Where are the electrons of Np⁵⁷⁺?

Np⁵⁷⁺ (krypton-like neptunium) has 36 electrons and a fixed nucleus, with H = Σᵢ(−½∇ᵢ² − 93/rᵢ) + W (continuum, nonrelativistic, atomic units), where W sums 1/rᵢⱼ over 630 pairs. Let n count the electrons within R of the nucleus. Bound ⟨n⟩ in an exact ground state, of energy E, for R = 0.021, 0.075, 0.23 and 0.43 bohr.

Bounds are rounded outwards (lower ones down, upper ones up). The gap and percentages come from the printed numbers.

The Hartree–Fock determinant [Ar] 3d¹⁰ 4s² 4p⁶ ¹S gives E ≤ −23777. So for any number t, a lower bound L on H + tn gives, in the ground state, t⟨n⟩ ≥ L − E ≥ L + 23777. Smearing the 36 electrons to Gaussians of width s lowers their repulsion, and their difference from a screening charge (charges q shaped like exp(−r²/a²)) has a positive Coulomb energy. Dropping that square gives Onsager's inequality W ≥ Σᵢu(rᵢ) − D, with u(r) = maxₛ[Σq erf(r/√(a² + s²))/r − 1/(√(2π)s)] and D = ΣΣqq′/√(π(a² + a′²)). That leaves independent electrons, whose lowest levels we add up. At t = 0, (q, a) = (1.6, 0.015), (5.6, 0.043), (16.6, 0.11), (12.2, 0.26) gives D ≤ 4153.46 (the unrounded sum of self-energies near 68.1, 291, 999, 228 and cross terms near 222, 270, 84.6, 888, 293, 809). At a few radii, with one term for each Gaussian and the smeared electron's self-energy last, adding the terms as rounded:

r | best s | u(r) | screened charge 93 − ru
0.01 | 0.011 | 88 + 140 + 169 + 53 − 36 = 414 | 88.9
0.02 | 0.014 | 67 + 131 + 167 + 53 − 28 = 390 | 85.2
0.05 | 0.023 | 31.7 + 95.5 + 156.3 + 52.1 − 17.3 = 318.3 | 77.1
0.1 | 0.037 | 16.0 + 55.3 + 129.0 + 50.0 − 10.8 = 239.5 | 69.1
0.2 | 0.069 | 8.0 + 28.0 + 80.6 + 43.1 − 5.8 = 153.9 | 62.2
0.5 | 0.20 | 3.20 + 11.19 + 33.14 + 23.64 − 1.99 = 69.18 | 58.4

Lower bounds on the filled levels of −½∇² − 93/r + u are 1s² −3926.50, 2s² −786.59, 2p⁶ −767.44, 3s² −283.85, 3p⁶ −274.59, 3d¹⁰ −257.21, 4s² −140.46, 4p⁶ −136.18, so E ≥ −19916.16 − 4153.46 ≥ −24070. That gap, 293 or 1.2% of the upper bound's size, gets divided by t, so t can't be small, while a large t distorts the atom.

The term tn is a barrier of radius R for t > 0, which bounds the count from below, and a well for t < 0, which bounds it from above. The screening is refitted each time. The table has the best t tried from a round series, and, if that gives information, a smaller and a larger one.

R | t | L | count
0.021 | 700 | −22752 | ≥ 1.4
0.021 | 1500 | −21373 | ≥ 1.6
0.021 | 3000 | −19210 | ≥ 1.5
0.021 | −700 | −25499 | ≤ 2.5
0.021 | −1500 | −27282 | ≤ 2.4
0.021 | −3000 | −31195 | ≤ 2.5
0.075 | 150 | −22612 | ≥ 7.7
0.075 | 300 | −21263 | ≥ 8.3
0.075 | 700 | −18429 | ≥ 7.6
0.075 | −150 | −25651 | ≤ 12.5
0.075 | −300 | −27379 | ≤ 12.1
0.075 | −700 | −32966 | ≤ 13.2
0.23 | 70 | −22155 | ≥ 23.1
0.23 | 150 | −20145 | ≥ 24.2
0.23 | 300 | −17723 | ≥ 20.1
0.23 | −50 | −25487 | ≤ 34.2
0.23 | −100 | −27088 | ≤ 33.2
0.23 | −200 | −30483 | ≤ 33.6
0.43 | 50 | −22364 | ≥ 28.2
0.43 | 100 | −20830 | ≥ 29.4
0.43 | 200 | −17984 | ≥ 28.9
0.43 | −1000 | −59964 | ≤ 36.2 (no information)

For the barrier of height 1500 and radius 0.021, (q, a) = (1.5, 0.017), (5.3, 0.046), (16.8, 0.11), (12.4, 0.27) gives D ≤ 3982.87 and, per electron, the lower bounds 1s² −2912.92, 2p⁶ −726.89, 2s² −708.46, 3s² −266.83, 3p⁶ −264.52, 3d¹⁰ −260.00, 4s² −134.64, 4p⁶ −132.61, so H + tn ≥ −17389.82 − 3982.87 ≥ −21373. Hence ⟨n⟩ ≥ (−21373 + 23777)/1500 ≥ 1.6.

For the well of depth 1500 and radius 0.021, (q, a) = (1.9, 0.015), (5.4, 0.039), (17.3, 0.11), (11.4, 0.26) gives D ≤ 4339.86 and, per electron, the lower bounds 1s² −5077.25, 2p⁶ −843.79, 2s² −842.11, 3s² −295.57, 3p⁶ −292.92, 3d¹⁰ −254.64, 4s² −144.51, 4p⁶ −142.61, so H + tn ≥ −22941.20 − 4339.86 ≥ −27282. Hence ⟨n⟩ ≤ (−27282 + 23777)/(−1500) ≤ 2.4.

Taking the best rows, and that the count lies between 0 and 36:

R | subshells with ⟨r⟩ < R | determinant's count | certified count | enclosed charge 93 − ⟨n⟩
0.021 | 1s | 1.9 | 1.6 to 2.4 | 90.6 to 91.4
0.075 | 1s 2s 2p | 10.0 | 8.3 to 12.1 | 80.9 to 84.7
0.23 | 1s 2s 2p 3s 3p 3d | 27.8 | 24.2 to 33.2 | 59.8 to 68.8
0.43 | 1s 2s 2p 3s 3p 3d 4s 4p | 34.9 | 29.4 to 36.0 | 57.0 to 63.6

The intervals span 42%, 38%, 32% and 19% of the determinant's counts. On average at most 6.6 electrons lie beyond 0.43 bohr.